Lattice gas on the hyperkagome lattice, with a hard core, V₂′, V₂″ and V₂‴

The infinite hyperkagome lattice has sites (1,−1,−1), (2,0,−1), (−1,1,−1), (1,0,0), (0,1,0), (−1,2,0), (−1,−1,1), (0,0,1), (2,2,1), (0,−1,2), (2,1,2), (1,2,2), repeated with periods (4,0,0), (0,4,0) and (0,0,4), with metric R² = x² + y² + z². Each site has an occupation n = 0 or 1, and H = Σ V nᵢnⱼ, counting each pair once, with couplings labelled by symmetry class. No two particles may form a pair of class 1 or 2.

class | R² | example | pairs per site
1 | 2 | (1,0,0) to (0,1,0) | 2
2 | 6 | (2,0,−1) to (0,1,0) | 2
2′ | 6 | (1,0,0) to (−1,−1,1) | 1
2″ | 6 | (0,1,0) to (2,2,1) | 1
2‴ | 6 | (1,0,0) to (2,2,1) | 1

Bound the least energy per site E₀ at each density θ from 0 to close packing, for (V₂′, V₂″, V₂‴) = (2, 2, −1) and (10, 10, −9).

With spatial averages θ = ⟨n⟩ and P = ⟨nᵢnⱼ⟩, the energy per site is E = V₂′P₂′ + V₂″P₂″ + V₂‴P₂‴. An inequality that holds in every state of a small cluster can be averaged over all the cluster's symmetry images. That makes it a linear constraint on these moments in any configuration, periodic or not. Below, a, b, c, … are the values on a cluster's sites, in order, and brackets give the classes of their pairs. Coexisting domains of two structures attain the chord between their points (θ, E). Kanamori's method proves a chord to be E₀ by writing E minus the chord as a sum of nonnegative terms.

For (2, 2, −1), E = 2P₂′ + 2P₂″ − P₂‴. A search of periodic cells suggests these structures, with moments (θ, P₂′, P₂″, P₂‴):
I: the empty lattice; (0, 0, 0, 0); E = 0
II: particles only where y + z ≡ 2 mod 4 (12-site cell, space group C222₁); (1/6, 0, 0, 1/6); E = −1/6
III: particles only at (1,3,−9), (1,3,−5), (1,2,−2), (0,1,0), (3,2,0), (1,4,0), (3,6,0), (3,11,1), (0,−5,2), (0,−1,2), (−2,1,2), (1,2,2), (−9,1,3), (−5,1,3), (0,1,4), with periods (4,0,4), (0,4,4), (8,8,−8) (72-site cell, space group P3₂21); (5/24, 0, 0, 1/8); E = −1/8
IV: particles only where x − y + z ≡ 3 mod 4 (12-site cell, space group R32); (1/4, 0, 0, 0); E = 0
V: particles only at (0,3,−6), (1,0,−4), (−2,2,−3), (2,2,−3), (−2,0,−1), (2,0,−1), (3,−2,0), (5,0,0), (3,2,0), (−4,0,1), (0,0,1), (−2,2,1), (6,2,1), (−5,3,1), (0,4,1), (1,−2,2), (−6,1,2), (1,2,2), (−2,0,3), (5,3,3), (1,0,4), (5,0,4), (3,2,4), (1,2,6), (0,1,8), with periods (4,4,−4), (−4,4,4), (8,4,8) (96-site cell, space group C2); (25/96, 1/8, 1/16, 3/32); E = 9/32

On the triangle a (1,0,0), b (0,1,0), c (2,2,1) [ab excluded; bc in class 2″; ac in 2‴], the integer N = a+b−c has ⟨N⟩ = θ and ⟨N²⟩ = 3θ − 2P₂″ − 2P₂‴, so N(N−1) ≥ 0 gives L₁ = θ − P₂″ − P₂‴ ≥ 0.
Chord I–II is exact, as E + θ = L₁ + 2P₂′ + 3P₂″ ≥ 0.
On the 7-site cluster a (1,−1,−1), b (−2,0,−1), c (−1,1,−1), d (1,0,0), e (0,1,0), f (−1,−1,1), g (0,0,1), add these lines, whose means follow the arrows:
  2b − (a + c + d + e + g) → −3θ
  ae + cg + df → 3P₂′
  −3bf → −3P₂‴
  ac + af − 2bg → 0, in a further class 3, with R² = 8
Over 21 allowed states the least sum is −1, so L₂ = 1 − 3θ + 3P₂′ − 3P₂‴ ≥ 0.
Chord II–III is exact, as E − (θ − 1/3) = (1/3)L₂ + P₂′ + 2P₂″ ≥ 0.
On a (−2,0,−1), b (−1,1,−1), c (−3,0,0), d (1,0,0), e (0,1,0), f (−1,−1,1), g (0,0,1), add:
  −(b + d + e + g) → −4θ
  bg + df → 2P₂′
  −cf → −P₂″
  −af → −P₂‴
Over 20 allowed states the least sum is −1, so L₃ = 1 − 4θ + 2P₂′ − P₂″ − P₂‴ ≥ 0.
Chord III–IV is not proved: E − (3θ − 7/9) = (1/9)L₂ + (2/3)L₃ + (1/3)P₂′ + (8/3)P₂″ ≥ 0 falls 1/36 short, at moments (2/9, 0, 0, 1/9) for which no structure was found.
On a (0,1,0), b (−1,2,0), c (0,0,1), d (−2,2,1), e (−2,1,2) [ab, ac, bc, bd, be, de excluded; ad in 2′; ce in 2‴], L₄ = ⟨(1−b)(1−c)(1−d)(1−e) + d(1−a)(1−c)⟩ = 1 − 3θ − P₂′ + P₂‴ ≥ 0.
On the tetrahedron a (2,1,−2), b (1,0,0), c (0,1,0), d (2,2,1) [bc excluded; ab in 2′; cd in 2″; bd in 2‴; ac in 3; ad in a further class 4′, with R² = 10], N = b+c+d−a has ⟨N⟩ = 2θ and ⟨N²⟩ = 4θ − 2P₂′ + 2P₂″ + 2P₂‴ − 2P₃ − 2P₄′, so N(N−1) ≥ 0 gives θ − P₂′ + P₂″ + P₂‴ − P₃ − P₄′ ≥ 0. On a (2,0,−1), b (3,1,−1), c (1,0,0), d (0,1,0), e (2,2,1) [ab, ac, ad, bc, be, cd excluded; de in 2″; ce in 2‴; ae in 3; bd in 4′], N = a+b+c+d+e has ⟨N⟩ = 5θ and ⟨N²⟩ = 5θ + 2P₂″ + 2P₂‴ + 2P₃ + 2P₄′, so (N−1)(N−2) ≥ 0 gives 1 − 5θ + P₂″ + P₂‴ + P₃ + P₄′ ≥ 0. Adding these two cancels P₃ and P₄′ and leaves L₅ = 1 − 4θ − P₂′ + 2P₂″ + 2P₂‴ ≥ 0.
On a (2,1,−2), b (1,−1,−1), c (2,0,−1), d (3,1,−1), e (1,0,0), f (0,1,0), g (3,2,0), k (0,0,1), l (2,2,1), m (2,1,2), add:
  −(a + c + d + g + l) − 3(b + f) − 4e → −15θ
  3bf + ae − 2cg → 2P₂′
  el − 3km → −2P₂‴
  af + eg − 2cl → 0, in class 3
Over 54 allowed states the least sum is −4, so L₆ = 4 − 15θ + 2P₂′ − 2P₂‴ ≥ 0.
Chord IV–V is not proved: E − (27θ − 50/7) = (1/21)L₄ + L₅ + (32/21)L₆ ≥ 0 falls 11/28 short.
Also 2/7 − θ = (2/21)L₄ + (1/21)L₆, so close packing lies between 25/96 and 2/7.

So at chemical potential μ the ground state has θ = 1/6 for −1 < μ < 1. This leaves out the structures next to an unproved chord. A linear program at fixed θ also bounds E₀, starting from the range that the one-site moment leaves each term alone (Fréchet's inequalities). The table gives its bound at the θ of II, III, IV and V as larger clusters are admitted, and the worst gap there, relative to |E| = 9/32 of V.

θ | 1/6 | 5/24 | 1/4 | 25/96 | gap
each term alone (Fréchet) | −1/6 | −5/24 | −1/4 | −25/96 | 193%
plus L on ≤ 3 sites | −1/6 | −5/24 | −1/4 | −25/96 | 193%
plus L on ≤ 5 sites | −1/6 | −5/24 | −1/4 | −25/96 | 193%
plus L on ≤ 7 sites | −1/6 | −1/8 | 0 | 1/24 | 85%
plus L on ≤ 10 sites | −1/6 | −1/8 | 0 | 1/24 | 85%

For (10, 10, −9), E = 10P₂′ + 10P₂″ − 9P₂‴. The candidates are:
I: θ = 0, E = 0
II: θ = 1/6, E = −3/2
III: θ = 5/24, E = −9/8
VI: particles only at (2,0,−1), (0,0,1), (−2,2,1), (3,3,1), (0,4,1), (2,6,1), (2,1,2), (−2,0,3), (1,0,4), with periods (4,0,4), (0,4,4), (4,4,−4) (36-site cell, space group P3₁21); (1/4, 1/12, 0, 1/6); E = −2/3
V: θ = 25/96, E = 33/32

Chord I–II is exact, as E + 9θ = 9L₁ + 10P₂′ + 19P₂″ ≥ 0.
Chord II–III is exact, as E − (9θ − 3) = 3L₂ + P₂′ + 10P₂″ ≥ 0.
Chord III–VI is not proved: E − (11θ − 31/9) = (25/9)L₂ + (2/3)L₃ + (1/3)P₂′ + (32/3)P₂″ ≥ 0 falls 1/36 short, at moments (2/9, 0, 0, 1/9) for which no structure was found.
On a (2,1,−2), b (1,2,−2), c (1,−1,−1), d (2,0,−1), e (3,1,−1), f (1,0,0), g (0,1,0), k (3,2,0), l (0,0,1), m (2,2,1), o (2,1,2), add:
  −(a + d + m) − 2c − 3(f + g) → −11θ
  2cg + af − be − 2dk → 0, in class 2′
  gm → P₂″
  bg + fm − 2lo → 0, in class 2‴
  ag − dm → 0, in class 3
Over 88 allowed states the least sum is −3, so L₇ = 3 − 11θ + P₂″ ≥ 0.
On a (2,1,−2), b (1,−1,−1), c (2,0,−1), d (3,1,−1), e (1,0,0), f (0,1,0), g (4,1,0), k (3,2,0), l (0,0,1), m (2,2,1), o (3,3,1), p (2,1,2), r (1,2,2), add:
  −(a + c + d + g + k) − 2(b + f + o + p) − 3(e + m) → −19θ
  2(bf + op) + ae + gm − 3ck → 3P₂′
  em − 2(fr + lp) → −3P₂‴
  af + gp − (cm + ek) → 0, in class 3
Over 153 allowed states the least sum is −5, so L₈ = 5 − 19θ + 3P₂′ − 3P₂‴ ≥ 0.
Chord VI–V is not proved: E − (163θ − 306/7) = L₅ + (4/7)L₆ + 8L₇ + (23/7)L₈ ≥ 0 falls 193/84 short.
So θ = 1/6 for −9 < μ < 9. This leaves out the structures next to an unproved chord.

The searches whose results were kept took 0.8 s, with candidate clusters and inequalities already listed.